Ground-state bootstrap of a double well coupled to a harmonic mode

On the whole of ℝ², with ħ = 1, H = ½(p_x² + p_y²) + V and
  V = 0.25(x² − 2)² + (y − x)².
Bound the ground energy E₀ on both sides.

Bounds, including derived ones, are rounded outwards (lower ones down, upper ones up). Widths, growth factors and percentages come from the printed numbers, and keep two significant digits.

Expanded, V = 0.25x⁴ − 2xy + y² + 1. The ground state is invariant under (x, y) → (−x, −y). The partial derivatives of V are
  V_x = x³ − 2y
  V_y = −2x + 2y
Stationarity, ⟨[H, O]⟩ = 0, gives
  O = xp_x: ⟨p_x²⟩ = ⟨x⁴⟩ − 2⟨xy⟩
  O = yp_y: ⟨p_y²⟩ = −2⟨xy⟩ + 2⟨y²⟩
  O = xp_y − yp_x: −⟨x³y⟩ − 2⟨x²⟩ + 2⟨xy⟩ + 2⟨y²⟩ = 0
So E₀ = ⟨ε⟩, with ε = 0.75x⁴ − 4xy + 2y² + 1.

Every state has ⟨O†O⟩ ≥ 0, and the ground state also has ⟨O†[H, O]⟩ ≥ 0, as O cannot lower its energy. For O = ∂_x + W, with a polynomial W, these are ⟨P⟩ ≥ 0 and ⟨N⟩ ≥ 0, where
  P = xV_x + W² − W_x, N = ½V_xx − 2WV_x + 0.5|∇W|², and likewise in the other variables.

From below:
  O = ∂_x + 1.1x − 0.9y: P₁ = x⁴ + 1.21x² − 3.98xy + 0.81y² − 1.1
  O = ∂_y − 0.9x + y: P₂ = 0.81x² − 3.8xy + 3y² − 1
  ε − 0.5P₁ − 0.5P₂ = 0.25x⁴ − 1.01x² − 0.11xy + 0.095y² + 2.05
This equals 0.94 + Σ vᵀGv, where the positive pivots of G's Gaussian elimination show that it is a sum of squares:
  v = (x², 1), G = [0.25, −0.5215; −0.5215, 1.11], pivots ≈ 0.25, 0.022
  v = (y, x), G = [0.095, −0.055; −0.055, 0.033], pivots ≈ 0.095, 0.0012
Hence E₀ ≥ 0.94.

Give weight 1 to x and weight 2 to y and each momentum. Both conditions, for all O up to a total weight, and stationarity, for products of two such O, form a semidefinite program in the moments. Its least and greatest ⟨H⟩ bound E₀, and its duals are checked exactly. The width between the bounds is relative to the zero-point energy, E₀ − min V ≈ 1.63.

constraints | free moments | lower | upper | width | seconds
⟨V⟩ with position moments only | 4 | 0 | none | — | 0.009
weight 2, without ⟨O†[H, O]⟩ ≥ 0 | 4 | 1.03 | none | — | 0.01
weight 2 (6 operators) | 4 | 1.03 | 1.80 | 0.47 | 0.02
weight 3 (10 operators) | 8 | 1.556 | 1.80 | 0.15 | 0.03
weight 4 (20 operators) | 13 | 1.6310 | 1.672 | 0.025 | 0.05
weight 5 (30 operators) | 22 | 1.63305 | 1.6346 | 9.5×10⁻⁴ | 0.1
weight 6 (50 operators) | 29 | 1.63317498 | 1.63317518 | 1.2×10⁻⁷ | 0.5

Trial states give E₀ ≤ 1.85 (Hartree product) and E₀ ≤ 1.63317505 (44 oscillator states a variable). The bootstrap's upper bound passes the first at weight 2.

With constraints left out at weight 5, each bound's distance from the opposite end of the best interval, [1.63317498, 1.63317505], grows by the factor in brackets:

restriction | lower | upper
momenta appear in no product | 1.575 (×470) | 1.77 (×96)
no O above weight 2 mixes variables | 1.6240 (×73) | 1.685 (×36)
⟨O†O⟩ only without momenta | 1.6318 (×11) | 1.649 (×11)
⟨O†[H, O]⟩ ≥ 0 only to weight 4, stationarity kept | 1.6310 (×17) | 1.672 (×27)
no O of weight 5 acts on y | 1.63270 (×3.8) | 1.658 (×17)

The same constraints bound other means. The further columns are uncertified.

mean of | certified at weight 5 | a loose optimum at weight 2, without ⟨O†[H, O]⟩ ≥ 0 | Hartree product state
x² | [1.2312, 1.2363] | 2.034 | 1.53
y² | [1.3133, 1.3201] | 2.06 | 1.64
xy | [1.0288, 1.0348] | 1.80 | 1.28
x⁴ | [2.829, 2.845] | 4.137 | 3.61
p_x² | [0.7713, 0.7753] | 0.54 | 1.04

The loose optimum has ⟨x⁴⟩/⟨x²⟩² = 1.00, as if |x| took a single value, while the true ratio is in [1.850, 1.877]. The variance of x is at least 1.231, so the dipole sum rule makes its polarizability at least 4 × 1.231² ≥ 6.061. A Gaussian with variances 0.23 and 0.35, centred at (1.1, 1.1), gives E₀ ≤ 1.864, above the best upper bound by 14% of the zero-point energy.